Lower bounds from spin-reflection positivity for a C₁₂H₁₂ non-Kekulé diradical with one hexagon in the Hubbard model

The molecule is C₁₂H₁₂, with the SMILES [CH2]C(=C)c1ccc(C([CH2])=C)cc1. Its 12 carbons, numbered in that order, have one π orbital each, and the 12 bonds are 1–2–3, 4–5–6–7–8–9, 11–12, 2–4, 4–12, 7–11 and 8–10. The Hamiltonian is H = −t Σ hᵢⱼ + U Σ nᵢ↑nᵢ↓, where hᵢⱼ = Σσ (c†ᵢσ cⱼσ + h.c.) hops along a bond. Here t = 1 and U = 4, so energies are in units of t.

E(M) is the lowest energy of this finite lattice model with 12 π electrons and Sᶻ = M, that is, with total spin at least M. We certify these energies and the spin gap.

Bounds are rounded outwards (lower ones down, upper ones up), unless marked ≈. Differences and percentages come from the printed numbers, and errors marked < are rounded up.

Atoms 1, 3, 4, 6, 8 and 11 form one sublattice, against six in the other, and we start from half the difference, M = 0. Exchange particles and holes for the down spins, with a sign on one sublattice. A state becomes a 924×924 matrix W, indexed by the occupations a of six up electrons and b of six down holes. H acts as L(W) = TW + WT + D∘W, where T is the spinless hopping, ∘ multiplies entries, and D(a, b) = 24 − 4a·b. The cross term is minus a Gram matrix.

Replacing a Hermitian W by |W| can't raise that term and changes no other, so some lowest state has W₀ ⪰ 0 (Lieb). If W ≻ 0 and L(W) ⪰ eW, then E(0) tr(W₀W) = tr(W₀L(W)) ≥ e tr(W₀W). This matrix form of Barta's bound needs only 924×924 factorizations for 853,776 amplitudes. The Hückel levels are ±2.2784, ±1.8912, ±1.3174, ±1, ±0.7046 and 0 (twice). W = 1 has L(W) = 2T, so the lowest six give e ≈ 2×(−7.1916) = −14.3832. The best determinant found gives −5.53437 and a converged Lanczos vector −6.69852. Errors below are measured from the latter, as shares of the correlation energy between the two, 1.16415.

The matrix exp(−βT) is a projected spin-density-wave state, and multiplying its entries by exp(−gD), a Gutzwiller factor, keeps it positive. With tr W² = 1 and δ = 10⁻⁷ added to the diagonal, the largest e and the Rayleigh quotient bracket E(0) (a dash is below −100):

β | g = 0 | g = 0.05 | g = 0.1 | g = 0.2 | g = 0.3
0.3 | [−8.7, −5.0] | [−9.4, −4.5] | [−10.1, −4.0] | [−11.2, −3.0] | [−12.1, −2.1]
0.5 | [−21, −5.82] | [−7.9, −5.77] | [−8.4, −5.4] | [−9.8, −4.3] | [−10.9, −3.2]
0.7 | [−62, −5.6] | [−18, −6.10] | [−7.59, −6.10] | [−8.8, −5.3] | [−10.1, −4.1]
1.5 | [–, −4.2] | [−53, −5.4] | [−20, −6.19] | [−9.2, −6.42] | [−9.4, −5.5]
3 | [–, −3.5] | [−70, −4.8] | [−33, −5.79] | [−18, −6.38] | [−14.4, −5.76]
10 | [–, −3.3] | [–, −4.7] | [–, −5.6] | [–, −6.32] | [–, −5.75]

The best lower bound here, at β = 0.7 and g = 0.1, errs by 77%, and the best upper bound, at β = 1.5 and g = 0.2, by 24%. Lanczos vectors grown from W = 1 needn't be positive, so δ is tuned for their lower bounds.

steps | least eigenvalue of W | δ | E(0) ≥ | error | E(0) ≤ | error
4 | −0.02 | 0.03 | −8.82 | 182% | −5.618 | 93%
8 | −0.004 | 0.03 | −8.67 | 169% | −6.508 | 16%
12 | −0.005 | 0.1 | −10.28 | 308% | −6.660 | 3.3%
16 | −5×10⁻⁴ | 0.01 | −9.11 | 207% | −6.6928 | 0.49%
24 | 5×10⁻⁶ | 3×10⁻⁴ | −7.14 | 38% | −6.69841 | 0.0094%
32 | 2×10⁻⁶ | 10⁻⁴ | −6.87 | 15% | −6.69852 | <0.0009%

After 85 Lanczos steps, W's eigenvalues begin 0.517, 0.517, 0.214, 0.214 and 0.165. With δ = 10⁻⁹ it proves −6.69854 ≤ E(0) ≤ −6.69852, in 14 s. Other sectors go the same way.

M | size of W | free electrons | E(M) ≥ | E(M) ≤ | E(M) − E(M − 1)
0 | 924 | −14.3832 | −6.6986 | −6.6985 | –
1 | 792 | −14.3832 | −6.6870 | −6.6869 | [0.0115, 0.0117]
2 | 495 | −12.9740 | −6.0968 | −6.0967 | [0.5901, 0.5903]
3 | 220 | −10.9740 | −5.0661 | −5.0660 | [1.0306, 1.0308]
4 | 66 | −8.3392 | −3.8760 | −3.8759 | [1.1900, 1.1902]
5 | 12 | −4.5568 | −2.0199 | −2.0198 | [1.8560, 1.8562]
6 | 1 | 0.0000 | 0.0000 | 0.0000 | [2.0198, 2.0199]

So the ground state is a singlet, and the lowest state of higher spin is 0.0115 to 0.0117 above it, against 0.0000 for free electrons.